Lower bounds from spin-reflection positivity for an acyclic C₁₁H₁₃ radical in the Pariser–Parr–Pople model

The molecule is C₁₁H₁₃, with the SMILES [CH2]C(=C)C=CC=C(C=C)C=C. Its 11 carbons, numbered in that order, have one π orbital each, and the 10 bonds are 1–2–3, 4–5–6–7–8–9, 10–11, 2–4 and 7–10. The Hamiltonian is H = −t Σ hᵢⱼ + U Σ nᵢ↑nᵢ↓ + Σ Vᵢⱼ(nᵢ − 1)(nⱼ − 1), where hᵢⱼ = Σσ (c†ᵢσ cⱼσ + h.c.) hops along a bond. Here t = 2.4 eV and U = 8 eV. The geometry is idealized as flat, with bonds of 1.4 Å and 120° angles; 1–2–4–5, 2–4–5–6, 4–5–6–7, 5–6–7–8, 10–7–8–9 and 6–7–10–11 are trans. The last sum has each pair of atoms once. At r Å apart, Vᵢⱼ is the screened form U/(2√(1 + 0.6117r²)) rounded to 0.01 eV, which at the shortest distances gives 2.70 eV at 1.40 Å, 1.87 eV at 2.42 Å and 1.66 eV at 2.80 Å.

E(M) is the lowest energy of this finite lattice model with 11 π electrons and Sᶻ = M, that is, with total spin at least M. We certify these energies and the spin gap.

Bounds are rounded outwards (lower ones down, upper ones up), unless marked ≈. Differences and percentages come from the printed numbers.

Atoms 1, 3, 4, 6, 8 and 10 form one sublattice, against five in the other, and we start from half the difference, M = 1/2. Exchange particles and holes for the down spins, with a sign on one sublattice. A state becomes a 462×462 matrix W, indexed by the occupations a of six up electrons and b of six down holes. H acts as L(W) = TW + WT + D∘W, where T is the spinless hopping, ∘ multiplies entries, and D(a, b) = ½Σᵢⱼ Vᵢⱼ(aᵢ − bᵢ)(aⱼ − bⱼ) with Vᵢᵢ = 8 eV. Moving one electron from atom 1 to 2 costs D = 8 − 2.7 = 5.3 eV. The matrix V has no eigenvalue below 4.66 eV, so the cross term −a·Vb is minus a Gram matrix.

Replacing a Hermitian W by |W| can't raise that term and changes no other, so some lowest state has W₀ ⪰ 0 (Lieb). If W ≻ 0 and L(W) ⪰ eW, then E(1/2) tr(W₀W) = tr(W₀L(W)) ≥ e tr(W₀W). This matrix form of Barta's bound needs only 462×462 factorizations for 213,444 amplitudes. The Hückel levels are ±4.964, ±4.371, ±2.732, ±2.400, ±0.792 and 0 eV. W = 1 has L(W) = 2T, so the lowest six give e ≈ 2×(−15.259) = −30.518 eV. The best determinant found gives −17.16183 eV and a converged Lanczos vector −19.07469 eV. Errors below are measured from the latter, as shares of the correlation energy between the two, 1.91286 eV.

The matrix exp(−βT) is a projected spin-density-wave state, and multiplying its entries by exp(−gD), a Jastrow factor, keeps it positive (β and g are in 1/eV). With tr W² = 1 and δ = 10⁻⁷ added to the diagonal, the largest e and the Rayleigh quotient bracket E(1/2) (a dash is below −100):

β | g = 0 | g = 0.02 | g = 0.05 | g = 0.07 | g = 0.1
0.2 | [−21.5, −15.4] | [−22.0, −14.8] | [−22.7, −13.7] | [−23.2, −12.9] | [−24.0, −11.6]
0.4 | [–, −17.5] | [−52, −17.8] | [−20.4, −17.7] | [−20.5, −17.4] | [−21.3, −16.6]
0.5 | [–, −17.4] | [−81, −17.9] | [−25.0, −18.30] | [−19.99, −18.20] | [−20.7, −17.6]
1 | [–, −16.6] | [–, −17.5] | [−50, −18.42] | [−35, −18.71] | [−27.5, −18.68]
2 | [–, −16.1] | [–, −17.1] | [−83, −18.20] | [−65, −18.57] | [−50, −18.67]
5 | [–, −16.0] | [–, −17.0] | [–, −18.08] | [–, −18.47] | [–, −18.60]

The best lower bound here, at β = 0.5 and g = 0.07, errs by 48%, and the best upper bound, at β = 1 and g = 0.07, by 19%. The latter state's own lower bound is worse than that of W = 1. Lanczos vectors grown from W = 1 needn't be positive, so δ is tuned for their lower bounds.

steps | least eigenvalue of W | δ | E(1/2) ≥ | error | E(1/2) ≤ | error
4 | −0.03 | 0.1 | −23.69 | 241% | −15.723 | 175%
8 | −0.01 | 0.1 | −21.15 | 108% | −18.586 | 26%
12 | −0.006 | 0.1 | −24.31 | 274% | −18.958 | 6.1%
16 | −0.01 | 0.3 | −25.69 | 346% | −19.054 | 1.1%
24 | −2×10⁻⁴ | 0.001 | −20.21 | 59% | −19.07396 | 0.038%
32 | −3×10⁻⁵ | 3×10⁻⁴ | −20.50 | 75% | −19.07468 | 0.00052%

After 97 Lanczos steps, W's eigenvalues begin 0.844, 0.295, 0.201, 0.197 and 0.183, and four of the 462 are below 10⁻⁷. With δ = 10⁻⁹ it proves −19.07470 ≤ E(1/2) ≤ −19.07469 eV, in 2.7 s. Other sectors go the same way.

M | size of W | free electrons | E(M) ≥ | E(M) ≤ | E(M) − E(M − 1)
1/2 | 462 | −30.518 | −19.0747 | −19.0746 | –
3/2 | 330 | −28.934 | −18.1438 | −18.1436 | [0.9308, 0.9311]
5/2 | 165 | −24.134 | −15.1893 | −15.1892 | [2.9543, 2.9546]
7/2 | 55 | −18.670 | −11.7397 | −11.7396 | [3.4495, 3.4497]
9/2 | 11 | −9.928 | −6.0949 | −6.0948 | [5.6447, 5.6449]
11/2 | 1 | 0.000 | 0.0000 | 0.0000 | [6.0948, 6.0949]

So the ground state is a doublet, and the lowest state of higher spin is 0.9308 to 0.9311 eV above it, against 1.584 eV for free electrons.